Forces and potentials from energy bounds for ¹A₁, ³A₁ and ³B₂ in BeHe₂⁶⁺ (isosceles triangle with apex angle 90°, R = 1 bohr)

Two electrons move in the continuum around fixed nuclei: He(1) and He(2) are each a distance R from Be, at an angle of 90°, where R = 1. In atomic units Ĥ = h₁ + h₂ + 1/r₁₂, with h = −∇²/2 − 2/r_He(1) − 4/r_Be − 2/r_He(2). Energies omit the nuclear repulsion, 2·8/1 + 4/1.4142 ≈ 18.828. The point group is C2v, with He(1) at (0, 0.71, −0.35), Be at (0, 0, 0.35) and He(2) at (0, −0.71, −0.35). In each of the sectors ¹A₁ (totally symmetric), ³A₁ and ³B₂ (transforming like y), the levels are E₀ ≤ E₁ ≤ …, with each multiplet counted once. What does an enclosure of E₀ prove about the exact state?

Bounds are rounded outwards (lower ones and ρ down, upper ones up), and the factor 2λ + 2c − s is rounded up. Relative widths come from the printed numbers.

Certified lower bounds on the levels of h include −12.084 (1a₁), −7.029 (2a₁), −6.744 (1b₂), −4.595 (3a₁), −3.858 (2b₂), −3.637 (4a₁) and −3.039 (3b₂). Their sums bound the levels of Ĥ, as the repulsion is positive. Bazley's projection, 1/r₁₂ ≥ (Q r₁₂ Q)⁻¹ with Q spanned by the pairs of 21 orbitals, restores part of it:

sector | some low configurations without repulsion | Bazley's E₀ ≥ | Bazley's E₁ ≥
¹A₁ | (1a₁)² −24.168, 1a₁ 2a₁ −19.113, 1a₁ 3a₁ −16.679 | −22.094 | −17.893
³A₁ | 1a₁ 2a₁ −19.113, 1a₁ 3a₁ −16.679, 1a₁ 4a₁ −15.721 | −18.128 | −15.786
³B₂ | 1a₁ 1b₂ −18.828, 1a₁ 2b₂ −15.942, 1a₁ 3b₂ −15.123 | −17.858 | −15.106

A normalized ψ of K correlated Gaussians has λ = ⟨Ĥ⟩ and r = (Ĥ − λ)ψ. Even with half its kinetic energy, h is certified to stay above −22. So with T the electrons' kinetic energy and any s > 0, Ĥ + c ≥ (T + s)/2 for c = 44 + s/2. Given ρ ≤ E₁ and μ ≥ ⟨r|(Ĥ + c)⁻¹|r⟩, the weighted Temple inequality bounds λ − E₀ by ε = μ(ρ + c)/(ρ − λ). Where Bazley's bound on E₀ is closer, ε is the distance to that. The part χ of ψ orthogonal to the exact state lies above ρ and has ⟨χ|Ĥ − E₀|χ⟩ ≤ ε, so ‖χ‖² ≤ b = ε/(ρ − λ) and ⟨χ|T|χ⟩ ≤ τ = 2ε + (2λ + 2c − s)b. By hydrogen's inequality ⟨χ|1/r|χ⟩ ≤ ‖χ‖‖∇χ‖, its 1/r₁₂ is at most √(bτ), and its Σ1/r over both electrons twice that. For an operator A ≥ 0, √⟨A⟩ obeys the triangle inequality, so the exact mean lies between the two values (√⟨ψ|A|ψ⟩ ± √⟨χ|A|χ⟩)², once the larger is divided by 1 − b. Each step is rounded outwards, with μ covering the rounding of λ, and each ± has one more unit in its last digit for the rounding of the root before it.

¹A₁ has ρ = −17.893, s = 10 and c = 49. Some smaller bases give:

K | λ | μ | ε | b | τ | √(T in ψ) ± √τ | exact T
32 | −21.8808 | 0.00156 | 0.0122 | 0.00306 | 0.160 | 3.641 ± 0.401 | [10.4, 16.4]
64 | −21.88138 | 0.000137 | 0.00107 | 0.000269 | 0.0141 | 3.641 ± 0.120 | [12.3, 14.2]
128 | −21.8814318 | 1.29×10⁻⁵ | 0.0001007 | 2.53×10⁻⁵ | 0.00133 | 3.6409 ± 0.0366 | [12.99, 13.53]

At K = 256 (68 s), λ = −21.8814356 and μ = 2.11×10⁻⁶. Rounding up, ε = 0.0000165, b = 0.0000165/3.9884356 = 4.14×10⁻⁶, τ = 2·0.0000165 + 44.24·4.14×10⁻⁶ = 0.000217 and √(bτ) = 3.00×10⁻⁵.

A | mean in ψ | its root ± √(bound in χ) | exact mean | relative width
T | 13.25629 | 3.6409 ± 0.0149 | [13.14, 13.37] | 1.7%
1/r₁₂ | 2.119340 | 1.45580 ± 0.00549 | [2.103, 2.136] | 1.6%
Σ1/r_He(1) | 2.143528 | 1.46408 ± 0.00776 | [2.120, 2.167] | 2.2%
Σ1/r_Be | 7.170739 | 2.67782 ± 0.00776 | [7.129, 7.213] | 1.2%

³A₁ has ρ = −15.786, s = 10 and c = 49. Some smaller bases give:

K | λ | μ | ε | b | τ | √(T in ψ) ± √τ | exact T
32 | −18.0931 | 0.00447 | 0.0349 | 0.0152 | 0.858 | 3.469 ± 0.928 | [6, 20]
64 | −18.09503 | 0.000467 | 0.00672 | 0.00292 | 0.165 | 3.469 ± 0.408 | [9.3, 15.1]
128 | −18.095204 | 5.27×10⁻⁵ | 0.000759 | 0.000329 | 0.0186 | 3.469 ± 0.138 | [11.0, 13.1]

At K = 256 (70 s), λ = −18.095222 and μ = 8.34×10⁻⁶. Rounding up, ε = 0.000120, b = 0.000120/2.309222 = 5.20×10⁻⁵, τ = 2·0.000120 + 51.81·5.20×10⁻⁵ = 0.00294 and √(bτ) = 0.000391.

A | mean in ψ | its root ± √(bound in χ) | exact mean | relative width
T | 12.03534 | 3.4692 ± 0.0544 | [11.66, 12.42] | 6.3%
1/r₁₂ | 0.99023 | 0.9951 ± 0.0199 | [0.951, 1.031] | 8.1%
Σ1/r_He(1) | 2.53676 | 1.5927 ± 0.0281 | [2.44, 2.63] | 7.5%
Σ1/r_Be | 5.24344 | 2.2899 ± 0.0281 | [5.11, 5.38] | 5.1%

³B₂ has ρ = −15.106, s = 10 and c = 49. Some smaller bases give:

K | λ | μ | ε | b | τ | √(T in ψ) ± √τ | exact T
32 | −17.8163 | 0.00309 | 0.0387 | 0.0143 | 0.827 | 3.380 ± 0.911 | [6, 19]
64 | −17.81755 | 0.000312 | 0.00390 | 0.00144 | 0.0833 | 3.381 ± 0.290 | [9.5, 13.5]
128 | −17.817668 | 3.98×10⁻⁵ | 0.000498 | 0.000184 | 0.0107 | 3.381 ± 0.105 | [10.7, 12.2]

At K = 256 (80 s), λ = −17.8176818 and μ = 6.17×10⁻⁶. Rounding up, ε = 0.0000772, b = 0.0000772/2.7116818 = 2.85×10⁻⁵, τ = 2·0.0000772 + 52.37·2.85×10⁻⁵ = 0.00165 and √(bτ) = 0.000217.

A | mean in ψ | its root ± √(bound in χ) | exact mean | relative width
T | 11.42781 | 3.3805 ± 0.0408 | [11.15, 11.71] | 4.9%
1/r₁₂ | 0.98210 | 0.9910 ± 0.0149 | [0.952, 1.012] | 6.1%
Σ1/r_He(1) | 2.60793 | 1.6149 ± 0.0210 | [2.54, 2.68] | 5.4%
Σ1/r_Be | 4.94897 | 2.2246 ± 0.0210 | [4.85, 5.05] | 4.0%

The total energy E is E₀ ∈ [λ − ε, λ] plus the centres' own [18.8284, 18.8285]. The virial theorem gives the force on a uniform stretch, −R dE/dR = E + ⟨T⟩:

state | E | E + ⟨T⟩ | dE/dR | the frame tends to
¹A₁ | [−3.0531, −3.0529] | [10.0869, 10.3171] | [−10.32, −10.08] | expand
³A₁ | [0.7330, 0.7333] | [12.3930, 13.1533] | [−13.16, −12.39] | expand
³B₂ | [1.0106, 1.0109] | [12.1606, 12.7209] | [−12.73, −12.16] | expand

The exact means are ordered (with overlapping ones in braces) as follows.
T: {³B₂, ³A₁} < ¹A₁
1/r₁₂: {³A₁, ³B₂} < ¹A₁
Σ1/r_He(1): ¹A₁ < {³A₁, ³B₂}
Σ1/r_Be: ³B₂ < ³A₁ < ¹A₁